Beyond T2 with three-electron density matrices: cyanogen chloride (ClCN) with C–N at 1.4 Å, (8e, 8o)

The model geometry is linear, with these bond lengths in Å: C–Cl 1.63; C–N 1.16. From there C–N is set to 1.4 Å, the pieces moving rigidly. H is the Coulomb Hamiltonian of 8 electrons in the 8 natural orbitals of a ¹A₁ CASSCF/def2-SVP solution, with 11 inner orbitals (7 a₁, 2 b₁, 2 b₂) kept full. This finite model is defined by its integrals in double precision, and its lower bounds say nothing about the continuum.

Orbitals (C2v labels; main atomic weights):
1 (a₁): σ(C–Cl); Cl 3p 55%, C 2p 22%
2 (a₁): σ(C–N); N 2p 55%, C 2s 27%
3 (b₁), 4 (b₂): π(C–N); N 2p 55%, C 2p 44%
5 (b₁), 6 (b₂): π*(C–N); C 2p 51%, N 2p 44%
7 (a₁): σ*(C–Cl, C–N); C 2s 44%, N 2p 33%
8 (a₁): σ*(C–Cl, C–N); C 2p 44%, Cl 3p 30%

The determinant Φ with occupations |22220000⟩ lies at −551.4332 hartree. E is H's lowest singlet eigenvalue, in millihartree (mEh) from there, and −E will be called the correlation energy. How much of the gap that the two-electron conditions leave do the four three-electron conditions close, and which of them matter?

Energy bounds are rounded outwards (lower ones down, upper ones up). The gaps and percentages that follow come from the printed numbers, except the last sentence's shares, which are rounded to add up to 100%.

⟨H⟩ is linear in the one- and two-electron density matrices (the moments), so its minimum under conditions that every state obeys is a lower bound, here certified in interval arithmetic. The minimizing moments are called the optimum. With annihilators a, occupations n = a†a and their total N, ⟨B†B⟩ ≥ 0 for any linear combination B of monomials aa (D), a†a† (Q) or a†a (G). For aaa (T1) or a†aa (T2), the three-electron terms cancel in ⟨B†B + BB†⟩ ≥ 0. The moments are spin-invariant, and obey the sum rules ⟨X(N − 8)⟩ = ⟨XS_z⟩ = 0 for X = 1 or a†a.

Full CI (492 ¹A₁ functions) gives a state Ψ with the leading weights |22220000⟩ 0.861, |22022000⟩ 0.028, |22200200⟩ 0.028, |22111100⟩ 0.028, |21121010⟩ 0.012, |21210110⟩ 0.012. Ψ proves E ≤ −198.785 and is numerically exact, so a lower bound's gap to that is its own slack. With two-electron moments alone:
conditions | E ≥ | gap | gap over −E | seconds
DQG | −219.1 | 20.315 | 10% | 0.4
DQG+T1 | −208.31 | 9.525 | 4.8% | 0.8
DQG+T1+T2 | −201.01 | 2.225 | 1.1% | 3.9

T1 and T2 each ask only that a sum of two squares be positive. With three-electron moments as further unknowns, each square can be held positive alone: ⟨B†B⟩ ≥ 0 for B of type aaa (D3) and a†a†a† (Q3), which add up to T1, and a†aa (E3) and a†a†a (F3), which add up to T2. The sum rules, now also with X = a†a†aa, tie the 56 electron triples to the 28 pairs. The unknowns grow from 352 to 4,488, and the new conditions are matrices of these sizes, by spatial symmetry.
operators | a₁ | a₂ | b₁ | b₂
D3, Q3, spin 1/2 | 52 | 32 | 42 | 42
D3, Q3, spin 3/2 | 12 | 16 | 14 | 14
E3, F3, spin 1/2 | 160 | 96 | 128 | 128
E3, F3, spin 3/2 | 64 | 48 | 56 | 56

Each line below adds some of them to DQG+T1+T2. An eigenvalue is the least value of a condition's mean square over B with coefficients of norm 1, and the last column has those below −10⁻⁵ of the conditions left out, at the optimum found. That optimum is uncertified. Its three-electron moments do not enter ⟨H⟩ and need not be unique, so one violated inequality can sometimes be mended at no cost, even where the whole condition cannot.
added | E ≥ | gap over −E | share of the DQG+T1+T2 gap closed | seconds | eigenvalues
D3 and Q3 | −201.01 | 1.1% | 0% | 77 | E3 −0.017, F3 −0.017
E3 | −199.300 | 0.26% | 77% | 73 | D3 −0.00004, Q3 −0.00083, F3 −0.0013
F3 | −199.311 | 0.26% | 76% | 77 | D3 −0.00081, Q3 −0.00005, E3 −0.0013
E3 and F3 | −199.032 | 0.12% | 89% | 92 | D3 −0.00003, Q3 −0.00003
all four | −199.030 | 0.12% | 89% | 92 | –

With D3 and Q3, the optimum violates F3, for example on orbitals 2 [σ(C–N)], 3, 4 [π(C–N)], 5, 6 [π*(C–N)] and 7 [σ*(C–Cl, C–N)]. Take B₁ = a†₂↑a†₃↑a₆↓, B₂ = a†₂↑a†₄↑a₅↓ and B₃ = a†₃↑a†₄↑a₇↓.
rounded mean of | Ψ | optimum
B₁†B₁ = (1−n₂↑)(1−n₃↑)n₆↓ = n₆↓ − n₂↑n₆↓ − n₃↑n₆↓ + n₂↑n₃↑n₆↓ | 0.00123 | 0.00039
B₂†B₂ = (1−n₂↑)(1−n₄↑)n₅↓ | 0.00123 | 0.00039
B₃†B₃ = (1−n₃↑)(1−n₄↑)n₇↓ | 0.00145 | 0.00038
B₁†B₂ = −(1−n₂↑)a†₄↑a†₆↓a₅↓a₃↑ | −0.00006 | −0.00037
B₁†B₃ = (1−n₃↑)a†₄↑a†₆↓a₇↓a₂↑ | −0.00024 | −0.00036
B₂†B₃ = −(1−n₄↑)a†₃↑a†₅↓a₇↓a₂↑ | −0.00024 | −0.00036
For B = B₁ + B₂ + B₃, the last column gives ⟨B†B⟩ = 0.00039 + 0.00039 + 0.00038 − 2×0.00037 − 2×0.00036 − 2×0.00036 = −0.00102, against 0.00283 in Ψ. T2 lets this pass, because the optimum's ⟨BB†⟩ is about 2.6, which makes up for it. Imposing this 3×3 block alone gains next to nothing.

The optima can be compared with Ψ. In this selection, n with no arrow counts both spins, and S is an orbital's spin.
rounded mean of | Ψ | all four | DQG+T1+T2 | DQG
n₁ | 1.977 | 1.977 | 1.977 | 1.970
n₂ | 1.956 | 1.956 | 1.955 | 1.948
n₃, n₄ | 1.884 | 1.883 | 1.879 | 1.867
n₅, n₆ | 0.116 | 0.117 | 0.121 | 0.133
n₇ | 0.049 | 0.049 | 0.050 | 0.056
n₈ | 0.018 | 0.018 | 0.018 | 0.025
a†₅↑a†₅↓a₃↓a₃↑ | −0.175 | −0.175 | −0.177 | −0.184
a†₇↑a†₇↓a₂↓a₂↑ | −0.069 | −0.069 | −0.070 | −0.063
a†₈↑a†₈↓a₁↓a₁↑ | −0.066 | −0.066 | −0.066 | −0.082
S₃·S₅ | −0.019 | −0.019 | −0.018 | −0.019
S₃·S₄ | −0.016 | −0.016 | −0.018 | −0.025

So −199.030 ≤ E ≤ −198.785. The three-electron conditions divide the gap by about 2.225/0.245 = 9.1, for 24 times the run time. What is left is the sum of the certificate's squares in Ψ. In the one found, before rounding, F3 holds 51%, E3 holds 48% and the others 1%.